Is the CCSD density matrix that of any state? HCPH⁺ with C–P at 3.1 Å, (8e, 8o)

The model geometry is planar Cs, with these bond lengths in Å: C–P 1.55; C–H1 1.07; P–H2 1.38. Angles: H1–C–P 159°, H2–P–C 150°. Dihedral: H1–C–P–H2 180°. From there C–P is set to 3.1 Å, the pieces moving rigidly. H is the Coulomb Hamiltonian of 8 electrons in the 8 natural orbitals of a ¹A′ CASSCF/def2-SVP solution, with 7 inner orbitals (6 a′, 1 a″) kept full. This finite model is defined by its integrals in double precision, and its lower bounds say nothing about the continuum.

Orbitals (Cs labels; main atomic weights):
1 (a′): σ(C–H1); H1 1s 42%, C 2p 35%
2 (a′): σ(C–P); P 3s 39%, C 2s 25%, P 3p 19%
3 (a′): σ*(C–P); C 2s 38%, P 3s 28%, C 2p 21%
4 (a″): π(C–P); P 3p 53%, C 2p 47%
5 (a″): π*(C–P); C 2p 53%, P 3p 47%
6 (a′): in-plane π*(C–P); P 3p 60%, C 2p 30%
7 (a′): in-plane π(C–P); C 2p 67%, P 3p 25%
8 (a′): σ*(C–H1); H1 1s 54%, C 2p 29%

The determinant Φ with occupations |22220000⟩ lies at −378.9164 hartree. E is H's lowest singlet eigenvalue, in millihartree (mEh) from there, and −E will be called the correlation energy. Which positivity conditions do the CCSD moments break, and does that take the CCSD energy below E?

Energy bounds are rounded outwards (lower ones down, upper ones up), and the Hartree–Fock, MP2, CCSD and CCSD(T) energies towards E. The bounds' gaps, and the percentages that follow, come from the printed numbers.

⟨H⟩ is linear in the one- and two-electron density matrices (the moments), so its minimum under conditions that every state obeys is a lower bound, here certified in interval arithmetic. The minimizing moments are called the optimum. With annihilators a, occupations n = a†a and their total N, ⟨B†B⟩ ≥ 0 for any linear combination B of monomials aa (D), a†a† (Q) or a†a (G). For aaa (T1) or a†aa (T2), the three-electron terms cancel in ⟨B†B + BB†⟩ ≥ 0. The moments are spin-invariant, and obey the sum rules ⟨X(N − 8)⟩ = ⟨XS_z⟩ = 0 for X = 1 or a†a.

Full CI (924 ¹A′ functions) gives a state Ψ with the leading weights |22220000⟩ 0.549, |22202000⟩ 0.382, |21120110⟩ 0.012, |21102110⟩ 0.0083, |22020200⟩ 0.0070, |22002200⟩ 0.0050. Ψ proves E ≤ −207.351 and is numerically exact, so a lower bound's gap to that is its own slack. MP2, CCSD (iterated from the CISD amplitudes) and CCSD(T) are floating-point values for the same H, on the restricted Hartree–Fock solution that Φ relaxes to. Its HOMO–LUMO gap is 0.19 hartree. In mEh from Φ, it lies at −32.386, MP2 at −122.066, CCSD at −206.216 and CCSD(T) at −217.342.

The CCSD moments are symmetrized matrix elements between its left (Λ) and right states. They obey the sum rules and give its energy, but since the two states differ, squares need not be positive. Like the optima, they are uncertified. In this selection, n with no arrow counts both spins, and S is an orbital's spin.
rounded mean of | Ψ | CCSD | DQG+T1+T2 | DQG
n₁ | 1.982 | 1.982 | 1.980 | 1.968
n₂ | 1.952 | 1.952 | 1.948 | 1.919
n₃ | 1.931 | 1.933 | 1.919 | 1.866
n₄ | 1.178 | 1.143 | 1.218 | 1.281
n₅ | 0.823 | 0.857 | 0.780 | 0.707
n₆ | 0.065 | 0.063 | 0.078 | 0.133
n₇ | 0.050 | 0.051 | 0.057 | 0.099
n₈ | 0.019 | 0.019 | 0.020 | 0.027
a†₅↑a†₅↓a₄↓a₄↑ | −0.489 | −0.492 | −0.473 | −0.414
a†₆↑a†₆↓a₃↓a₃↑ | −0.109 | −0.105 | −0.118 | −0.159
a†₇↑a†₇↓a₃↓a₃↑ | −0.083 | −0.085 | −0.082 | −0.094
S₂·S₃ | −0.018 | −0.018 | −0.018 | −0.014
S₆·S₇ | −0.016 | −0.016 | −0.016 | −0.007

An eigenvalue is the least value of a condition's mean square over B with coefficients of norm 1. For the CCSD moments:
condition | eigenvalue | its operator B
D | −0.0023 | 0.69 a₆↓a₅↑ + 0.69 a₆↑a₅↓ + 0.16 a₇↓a₅↑ + 0.16 a₇↑a₅↓ + …
Q | −0.0025 | 0.53 a†₄↑a†₅↓ − 0.53 a†₄↓a†₅↑ − 0.41 a†₄↑a†₄↓ − 0.38 a†₅↑a†₅↓ + 0.30 a†₃↑a†₃↓ + …
G | −0.0061 | 0.48 a†₃↑a₆↑ + 0.48 a†₃↓a₆↓ − 0.28 a†₄↑a₅↑ − 0.28 a†₄↓a₅↓ + 0.26 a†₁↑a₈↑ + …
T1 | −0.0036 | 0.52 a₇↑a₅↓a₄↑ − 0.48 a₇↑a₅↑a₄↓ + 0.25 a₆↑a₅↓a₄↑ − 0.25 a₆↑a₅↑a₄↓ − 0.24 a₇↑a₅↓a₅↑ + …
T2 | −0.025 | 0.58 a†₄↓a₅↓a₅↑ − 0.44 n₅↓a₄↑ − 0.43 n₅↑a₄↑ + 0.32 n₄↓a₄↑ − 0.18 n₆↑a₄↑ + …

CCSD violates D, for example on orbitals 5 [π*(C–P)] and 7 [in-plane π(C–P)]. For B = a₇↑a₅↑, B†B = n₅↑n₇↑ has the mean 0.0102 in Ψ, but −0.0012 in CCSD.

CCSD violates Q, for example on orbitals 3 [σ*(C–P)] and 4 [π(C–P)]. For B = a†₃↑a†₄↑, B†B = (1−n₃↑)(1−n₄↑) = 1 − n₃↑ − n₄↑ + n₃↑n₄↑ has the mean 0.0135 in Ψ, but −0.0012 in CCSD.

CCSD violates G, for example on orbitals 3 [σ*(C–P)] and 5 [π*(C–P)]. For B = a†₃↑a₅↓, B†B = (1−n₃↑)n₅↓ = n₅↓ − n₃↑n₅↓ has the mean 0.0142 in Ψ, but −0.0014 in CCSD.

CCSD violates T1, for example on orbitals 4 [π(C–P)], 5 [π*(C–P)] and 7 [in-plane π(C–P)]. Take B₁ = a₇↑a₅↓a₅↑, B₂ = a₇↑a₅↓a₄↑ and B₃ = a₇↑a₅↑a₄↓ (braces are anticommutators).
rounded mean of | Ψ | CCSD
{B₁†, B₁} = n₅↑n₅↓n₇↑ + (1−n₅↑)(1−n₅↓)(1−n₇↑) = 1 − n₅↑ − n₅↓ − n₇↑ + n₅↑n₅↓ + n₅↑n₇↑ + n₅↓n₇↑ | 0.5807 | 0.5408
{B₂†, B₂} = n₄↑n₅↓n₇↑ + (1−n₄↑)(1−n₅↓)(1−n₇↑) | 0.0013 | 0.0008
{B₃†, B₃} = n₄↓n₅↑n₇↑ + (1−n₄↓)(1−n₅↑)(1−n₇↑) | 0.0012 | 0.0008
{B₁†, B₂} = [n₅↓n₇↑ − (1−n₅↓)(1−n₇↑)]a†₅↑a₄↑ = −(1 − n₅↓ − n₇↑)a†₅↑a₄↑ | 0.0003 | 0.0169
{B₁†, B₃} = −[n₅↑n₇↑ − (1−n₅↑)(1−n₇↑)]a†₅↓a₄↓ = (1 − n₅↑ − n₇↑)a†₅↓a₄↓ | −0.0003 | −0.0168
{B₂†, B₃} = [n₇↑ + (1−n₇↑)]a†₄↑a†₅↓a₅↑a₄↓ = a†₄↑a†₅↓a₅↑a₄↓ | 0.0007 | 0.0009
For B = B₁ − 10B₂ + 10B₃, the last column gives ⟨B†B + BB†⟩ = 0.5408 + 100×0.0008 + 100×0.0008 − 20×0.0169 − 20×0.0168 − 200×0.0009 = −0.1532, against 0.6787 in Ψ.

CCSD violates T2, for example on orbitals 3 [σ*(C–P)], 4 [π(C–P)] and 5 [π*(C–P)]. Take B₁ = a†₄↓a₅↓a₅↑, B₂ = n₃↑a₄↑ and B₃ = n₅↓a₄↑, with {B₁†, B₂} = 0.
rounded mean of | Ψ | CCSD
{B₁†, B₁} = (1−n₄↓)n₅↑n₅↓ + n₄↓(1−n₅↑)(1−n₅↓) = n₄↓ − n₄↓n₅↑ − n₄↓n₅↓ + n₅↑n₅↓ | 0.9934 | 0.9946
{B₂†, B₂} = n₃↑n₄↑ + n₃↑(1−n₄↑) | 0.9655 | 0.9666
{B₃†, B₃} = n₄↑n₅↓ + (1−n₄↑)n₅↓ | 0.4115 | 0.4286
{B₁†, B₃} = a†₅↓a₅↓a₄↑a†₅↑a†₅↓a₄↓ = −a†₅↑a†₅↓a₄↓a₄↑ | 0.4887 | 0.4916
{B₂†, B₃} = n₃↑n₄↑n₅↓ + n₃↑(1−n₄↑)n₅↓ = n₃↑n₅↓ | 0.3973 | 0.4299
For B = 5B₁ + 4B₂ − 10B₃, the last column gives ⟨B†B + BB†⟩ = 25×0.9946 + 16×0.9666 + 100×0.4286 − 100×0.4916 − 80×0.4299 = −0.3614, against 0.7790 in Ψ.

The lower bounds L are:
conditions | L | gap over −E | seconds
DQ | −1845.565 | 790% | 0.3
DQG | −234.733 | 13% | 0.4
DQG+T1 | −217.525 | 4.9% | 0.9
DQG+T1+T2 | −208.860 | 0.73% | 5.7
Each comes with an identity ⟨H⟩ − L = a sum of squares, which holds for any moments that obey the sum rules. Split by condition, the certificates found give, in mEh:
certificate | moments | D | Q | G | T1 | T2 | rounding | ⟨H⟩ − L
DQ | Ψ | 746.899 | 891.314 | – | – | – | 0.001 | 1638.214
DQ | CCSD | 745.093 | 894.256 | – | – | – | 0.000 | 1639.349
DQG | Ψ | 4.779 | 4.856 | 17.746 | – | – | 0.001 | 27.382
DQG | CCSD | 4.732 | 4.713 | 19.072 | – | – | 0.000 | 28.517
DQG+T1 | Ψ | 0.771 | 0.341 | 4.391 | 4.671 | – | 0.000 | 10.174
DQG+T1 | CCSD | 0.848 | 0.448 | 4.306 | 5.708 | – | −0.001 | 11.309
DQG+T1+T2 | Ψ | 0.034 | 0.048 | 0.064 | 0.349 | 1.013 | 0.001 | 1.509
DQG+T1+T2 | CCSD | 0.091 | 0.068 | 0.244 | 1.272 | 0.969 | 0.000 | 2.644

CCSD is at least 1.135 mEh above E (about 0.55% of −E), although no state has its moments. Only DQG+T1+T2 shows that CCSD(T) is below E, and puts it at least 8.482 mEh below (about 4.1% of −E). MP2 is at least 85.285 mEh above E (about 41% of −E).